Building the Kantorovich potential of six electrons on 12 sites of a square lattice

A finite lattice model has six electrons, at most one per site. The sites are A (2,0), B (1,1), C (2,1), D (3,1), E (1,2), F (2,2), G (3,2), H (0,3), J (1,3), K (2,3), L (1,4), M (1,5):

      A
    B C D
    E F G
  H J K
    L
    M

The Coulomb pair energy 60/r is rounded to w = 60, 42, 30, 27, 21, 20, 19, 17, 15, 15, 13, 12 at squared distances r² = 1, 2, 4, 5, 8, 9, 10, 13, 16, 17, 20, 26. The mean occupations are ρ = A 0.8, B 0.4, C 0.8, D 0.8, E 0.4, F 0.6, G 0.8, H 0.2, J 0.2, K 0.6, L 0.2, M 0.2. A plan is a mixture of configurations (lists of occupied sites) with these means, and V is the least mean repulsion of any plan. No quantum state with these occupations has less.

The pair energies are
   B  C  D  E  F  G  H  J  K  L  M
A 42 60 42 27 30 27 17 19 20 15 12
B    60 30 60 42 27 27 30 27 20 15
C       60 42 60 42 21 27 30 19 15
D          27 42 60 17 21 27 17 13
E             60 30 42 60 42 30 20
F                60 27 42 60 27 19
G                   19 27 42 21 17
H                      60 30 42 27
J                         60 60 30
K                            42 27
L                               60

Given any potential u on the sites, call a configuration's repulsion minus its sum of u its net energy. If c is the lowest of the 924 net energies, averaging gives V ≥ c + Σ u_i ρ_i. Start from the Hartree potential Σ_{j≠i} w_ij ρ_j, rounded: u = A 173, B 211, C 241, D 207, E 216, F 253, G 204, H 147, J 202, K 191, L 151, M 111. The lowest is ABDFJM, with c = 429 − 173 − 211 − 207 − 253 − 202 − 111 = −728, so V ≥ −728 + 1219.4 = 491.4.

If every lowest configuration has at most k electrons in a set S, but ρ(S) > k, raising u on S by δ gains δ(ρ(S) − k), until a fuller configuration ties. Each step scans many sets for an S with a large gain. It lists the configurations that are lowest, then one that ties with them soonest and its present net energy.
1. S = ACDGK has ρ = 3.8 but gets 2 from ABDFJM. ABDFGJ has 3 there, at 541 − 173 − 211 − 207 − 253 − 204 − 202 = −709, so δ = 19. Now u = (192, 211, 260, 226, 216, 253, 223, 147, 202, 210, 151, 111), c = −766, V ≥ 525.6.
2. S = ACDFGK has ρ = 4.4 but gets at most 4 from ABDFGJ, ABDFJM. ACDEGK has 5 there, at 578 − 192 − 260 − 226 − 216 − 223 − 210 = −749, so δ = 17. Now u = (209, 211, 277, 243, 216, 270, 240, 147, 202, 227, 151, 111), c = −834, V ≥ 532.4.
3. S = BCEF has ρ = 2.2 but gets at most 2 from ABDFGJ, ACDEGK, ACDGJK. BCDFKL has 3 there, at 563 − 211 − 277 − 243 − 270 − 227 − 151 = −816, so δ = 18. Now u = (209, 229, 295, 243, 234, 288, 240, 147, 202, 227, 151, 111), c = −870, V ≥ 536.
4. S = DGHLM has ρ = 2.2 but gets 2 from ABDFGJ, ACDEGK, BCDFKL. BCDGHK has 3 there, at 519 − 229 − 295 − 243 − 240 − 147 − 227 = −862, so δ = 8. Now u = (209, 229, 295, 251, 234, 288, 248, 155, 202, 227, 159, 119), c = −886, V ≥ 537.6.
5. S = ACFM has ρ = 2.4 but gets at most 2 from ABDFGJ, ACDEGK, BCDFKL, BCDGHK. ACEFGL has 3 there, at 550 − 209 − 295 − 234 − 288 − 248 − 159 = −883, so δ = 3. Now u = (212, 229, 298, 251, 234, 291, 248, 155, 202, 227, 159, 122), c = −892, V ≥ 538.8.
6. S = GHM has ρ = 1.2 but gets at most 1 from ABDFGJ, ACDEGK, ACEFGL, BCDFKL. BCDGHK has 2 there, at 519 − 229 − 298 − 251 − 248 − 155 − 227 = −889, so δ = 3. Now u = (212, 229, 298, 251, 234, 291, 251, 158, 202, 227, 159, 125), c = −895, V ≥ 539.4.
7. S = M has ρ = 0.2 but gets none from ABDFGJ, ACDEGK, ACEFGL, BCDGHK. ACEGKM has 1 there, at 453 − 212 − 298 − 234 − 251 − 227 − 125 = −894, so δ = 1. Now u = (212, 229, 298, 251, 234, 291, 251, 158, 202, 227, 159, 126), c = −895, V ≥ 539.6.
8. S = ADHLM has ρ = 2.2 but gets 2 from ABDFGJ, ACDEGK, ACEFGL, ACEGKM, BCDFKM, BCDGHK. ACDFHK has 3 there, at 543 − 212 − 298 − 251 − 291 − 158 − 227 = −894, so δ = 1. Now u = (213, 229, 298, 252, 234, 291, 251, 159, 202, 227, 160, 127), c = −897, V ≥ 539.8.

No set is short now, yet the lowest configurations still can't be mixed into ρ. Maximizing over all potentials at once, a linear program, gives u = (217.5, 231, 302.5, 252.5, 229, 292, 254.5, 156.5, 195, 223.5, 156, 127), c = −901.5 and V ≥ 540.3. Its lowest configurations do yield a plan, which attains that bound:
probability | configuration | repulsion | sum of u
0.3 | ACDEGK | 578 | 1479.5
0.1 | ABDFGJ | 541 | 1442.5
0.1 | ABDFGL | 502 | 1403.5
0.1 | ACDFHK | 543 | 1444.5
0.1 | ACEFGL | 550 | 1451.5
0.1 | ACFGJM | 487 | 1388.5
0.1 | BCDFKM | 527 | 1428.5
0.1 | BCDGHK | 519 | 1420.5
Hence V = 0.3·578 + 0.1·541 + 0.1·502 + 0.1·543 + 0.1·550 + 0.1·487 + 0.1·527 + 0.1·519 = 540.3, which is 69.74 below the mean field, Σ_{i<j} w_ij ρ_i ρ_j = 610.04. Relative to that 69.74, the gap was 70% initially, 11% after step 2, 3.9% after step 4, 1.3% after step 6 and 0.72% after step 8.